The saturation field of the spin-2 XXZ J₁–J₂ chain with biquadratic exchange

Each site n ∈ ℤ has a spin Sₙ of length 2 (ħ = 1), and

H = H₀ − h Sᶻ_total, with H₀ = Σₙ [SˣₙSˣₙ₊₁ + SʸₙSʸₙ₊₁ + 1.5 SᶻₙSᶻₙ₊₁ + 0.5 (SˣₙSˣₙ₊₂ + SʸₙSʸₙ₊₂) + 0.75 SᶻₙSᶻₙ₊₂ − 0.1 (Sₙ·Sₙ₊₁)²].

Bracket h_sat, the least h at which the polarized state is a ground state.

Bounds and percentage ranges are rounded outwards (lower ends down, upper ends up), sometimes with a tiny safety margin. Excesses come from the printed numbers.

The polarized state has ⟨H₀⟩ = 1.5 × 4 + 0.75 × 4 − 0.1 × 16 = 7.4 per site. A magnon (one spin lowered by a step) of momentum k costs h + T(k), with T(k) = −7.4 + 2.4 cos k + 2 cos 2k.

With u = cos k, h + T = h + 4u² + 2.4u − 9.4. This is h − 3 at k = 0 and h − 7.8 at k = π. Over all k, the largest root in h occurs at cos k = −3/10. Below it a magnon lowers the energy, so h_sat ≥ h₁ = 9.76, where h + T = 4(u + 0.3)².

N magnons that change H₀ by E prove h_sat ≥ −E/N. A site named twice is lowered twice. On Bloch sums of the magnon pairs S₁S₁, S₁S₂, S₁S₃ and S₁S₄ with momentum 0, H₀ changes by [[−17.2, 1.8√6, √6, 0], [1.8√6, −12.6, 2.4, 2], [√6, 2.4, −14.05, 2.4], [0, 2, 2.4, −14.8]], with lowest level at most −20.3923, so h_sat ≥ 10.1961, above h₁. Each row below limits the span from the first magnon to the last, in sites, which cramps the larger N.

N | greatest span | states | momentum | mean span | h_sat ≥ | above h₁?
2 | 48 | 49 | 0 | 0.8 | 10.2386 | yes
3 | 24 | 325 | 0.71π | 1.5 | 10.2056 | yes
4 | 12 | 455 | 0 | 5.0 | 10.2060 | yes
5 | 8 | 494 | 0.78π | 5.0 | 10.1359 | yes
6 | 6 | 449 | 0 | 4.3 | 10.0815 | yes

The two magnons favour S₁S₁ (61%), S₁S₂ (19%) and S₁S₄ (10%), with the rest spread over other configurations.

From above, H is the sum of the translates of

K = (1/2) (Sˣ₁Sˣ₂ + Sʸ₁Sʸ₂ + Sˣ₂Sˣ₃ + Sʸ₂Sʸ₃ + Sˣ₁Sˣ₃ + Sʸ₁Sʸ₃) + (3/4) (Sᶻ₁Sᶻ₂ + Sᶻ₂Sᶻ₃ + Sᶻ₁Sᶻ₃) − (1/20) [(S₁·S₂)² + (S₂·S₃)²] − h[(1/3) (Sᶻ₁ + Sᶻ₂ + Sᶻ₃)],

whose polarized state lies below all its states with 1, 2, 3 and 4 magnons beyond h ≈ 10.80000, 10.646, 10.543 and 10.331 respectively (no larger number needs more than the highest of these), so h_sat ≤ 10.80001. Longer runs of sites, and added terms that cancel between translates, give these upper bounds:

cluster | equal shares | best terms added | excess over 10.2386 | time
S₁S₂S₃ | 10.80001 | 10.602 | 3.5% | 0.2 s
S₁…S₄ | 12.126 | 10.420 | 1.8% | 1 s

So 10.2386 ≤ h_sat ≤ 10.420, which exceeds h₁ by 4.9 to 6.8%. The lower bound comes from the row with N = 2 and greatest span 48, and the upper from the row S₁…S₄, by separate certificates that are not printed.

With coupling g on (Sₙ·Sₙ₊₁)², and 2, 3 and 4 magnons kept within spans of only 32, 16 and 10 sites, which can understate or hide their binding:

g | h₁ | reached at | from 2 to 4 magnons | best upper bound on S₁S₂S₃
−0.05 | 10.84 | cos k = −2/5 | no clear gain | 10.8789
−0.15 | 8.76 | cos k = −1/5 | 10.3242 (N = 4) | 10.5066
−0.2 | 7.84 | cos k = −1/10 | 10.5728 (N = 4) | 10.7782
−0.3 | 6.24 | cos k = 1/10 | 11.0939 (N = 4) | 11.3501
−0.4 | 4.96 | cos k = 3/10 | 11.6227 (N = 4) | 11.9299